Onsager's lower bound for Au⁵⁸⁺

Au⁵⁸⁺ (scandium-like gold) has 21 electrons and a fixed nucleus, with H = Σᵢ(−½∇ᵢ² − 79/rᵢ) + W (continuum, nonrelativistic, atomic units), where W sums 1/rᵢⱼ over 210 pairs. Bound its lowest energy E by replacing W with a one-electron potential.

Bounds are rounded outwards (lower ones down, upper ones up). Gaps and percentages come from the printed numbers.

The Hartree–Fock determinant [Ar] 3d³ ⁴F gives E ≤ −14560. Its repulsion, 1647, is a spherical Hartree energy of 1839 less X = 192 for exchange and self-interaction. Dropping W leaves hydrogenic shells with 2, 8 and 11 electrons, so E ≥ −79²(2/2 + 8/8 + 11/18) ≥ −16296.

Smear each electron into a unit cloud ∝ exp(−|x − xᵢ|²/s²). By Newton's theorem two clouds repel by at most 1/rᵢⱼ, and the 21 clouds minus any screening charge σ have positive Coulomb energy, a square that we drop. If σ is a sum of Gaussians with charges q and radii a,

W ≥ Σᵢu(rᵢ) − D,  u(r) = Σq erf(r/√(a² + s²))/r − 1/(√(2π)s),  D = ΣΣqq′/√(π(a² + a′²)).

The electrons are now independent, so E is at least the sum of the 21 lowest levels of −½∇² − 79/r + u, less D. One Gaussian, with q = 19.2, a = 0.092 and s = 0.035, makes u = 19.2 erf(r/√0.009689)/r − 1/(0.035√(2π)) and D = 19.2²/(0.092√(2π)) ≤ 1598.55. Sturm counts bound the levels from below, per electron: 1s² −2915.33, 2s² −610.92, 2p⁶ −601.21, 3s² −245.73, 3p⁶ −239.30, 3d³ −224.38, so E ≥ −13260.16 − 1598.55 ≥ −14859.

Mean radii run from 0.019 to 0.19, so let each electron take, at each r, the allowed s that makes u largest. Each row refits the parameters (the first four rows start from the later ones), and its gap is measured from −14560.

Gaussians in σ | total charge | allowed widths | E ≥ | gap | gap/X | seconds
1 | 19.2 | 0.035 | −14859 | 299 | 1.56 | 0.6
3 | 21 | 0.032 | −14824 | 264 | 1.38 | 0.5
3 | 20.98 | 0.022, 0.058 | −14763 | 203 | 1.06 | 0.6
3 | 21.1 | 0.017, 0.031, 0.066 | −14748 | 188 | 0.979 | 0.6
1 | 18.1 | all | −14800 | 240 | 1.25 | 0.4
2 | 20.7 | all | −14737 | 177 | 0.922 | 0.6
3 | 20.9 | all | −14733 | 173 | 0.901 | 2

Of the first row's gap, more Gaussians alone remove 12%, free widths alone 20%, and both 42%.

With the single width 0.032, (q, a) = (1.2, 0.034), (6.5, 0.056), (13.3, 0.15) gives D ≤ 1649.03 and, per electron, the lower bounds 1s² −2898.97, 2s² −609.55, 2p⁶ −597.41, 3s² −242.48, 3p⁶ −236.30, 3d³ −223.57, so E ≥ −13174.97 − 1649.03 ≥ −14824.

The last row's (q, a) = (1.8, 0.019), (6.8, 0.056), (12.3, 0.16) gives D ≤ 1720.02 (the unrounded sum of self-energies near 68.0, 329, 377 and cross terms near 234, 155, 557). At a few radii, with one term for each Gaussian and the smeared electron's self-energy last, adding the terms as rounded:

r | best s | u(r) | screened charge 79 − ru
0.01 | 0.013 | 83 + 132 + 86 − 31 = 270 | 76.3
0.02 | 0.015 | 68 + 127 + 86 − 27 = 254 | 73.9
0.05 | 0.025 | 35.1 + 102.1 + 83.1 − 16.0 = 204.3 | 68.8
0.1 | 0.042 | 18.0 + 65.1 + 74.7 − 9.5 = 148.3 | 64.2
0.2 | 0.079 | 9.0 + 33.9 + 54.6 − 5.0 = 92.5 | 60.5
0.5 | 0.23 | 3.59 + 13.56 + 24.31 − 1.73 = 39.73 | 59.1

Its lowest levels, beside those of the bare nucleus:

subshell | electrons | −79²/2n² | level ≥ | running sum
1s | 2 | −3121 | −2865.01 | −5730.02
2s | 2 | −780 | −605.17 | −6940.36
2p | 6 | −780 | −590.78 | −10485.04
3s | 2 | −347 | −237.68 | −10960.40
3p | 6 | −347 | −231.55 | −12349.70
3d | 3 | −347 | −220.98 | −13012.64

So E ≥ −13012.64 − 1720.02 ≥ −14733, and the gap of 173 is 1.2% of the upper bound's size and 11% of the repulsion. Deleting each Gaussian in turn, without refitting, costs 63, 342 and 382.

Evaluating each step in the determinant splits the gap (uncertified):

source | first row | last row
smearing | 149.3 | 78.4
square: clouds about their spherical mean | 113.9 | 92.9
square: that mean minus σ | 31.9 | 0.1
the rest: orbital relaxation, mesh and rounding | 3.9 | 1.6

The hole energy, u minus the potential of σ, stands in for exchange. Per electron:

orbital | ⟨r⟩ | s there | exchange | hole energy | ratio
1s | 0.019 | 0.015 | −27.6 | −41.8 | 1.5
2s | 0.080 | 0.035 | −10.6 | −18.7 | 1.8
2p | 0.068 | 0.031 | −10.6 | −21.1 | 2.0
3s | 0.19 | 0.075 | −4.88 | −9.15 | 1.9
3p | 0.18 | 0.071 | −4.54 | −9.76 | 2.1
3d | 0.16 | 0.064 | −5.05 | −10.4 | 2.1

Summed over the determinant's electrons, hole energies overshoot exchange by 28, 79 and 56 in shells n = 1, 2 and 3. The gap is 79% of the 3d orbital's binding energy, 218.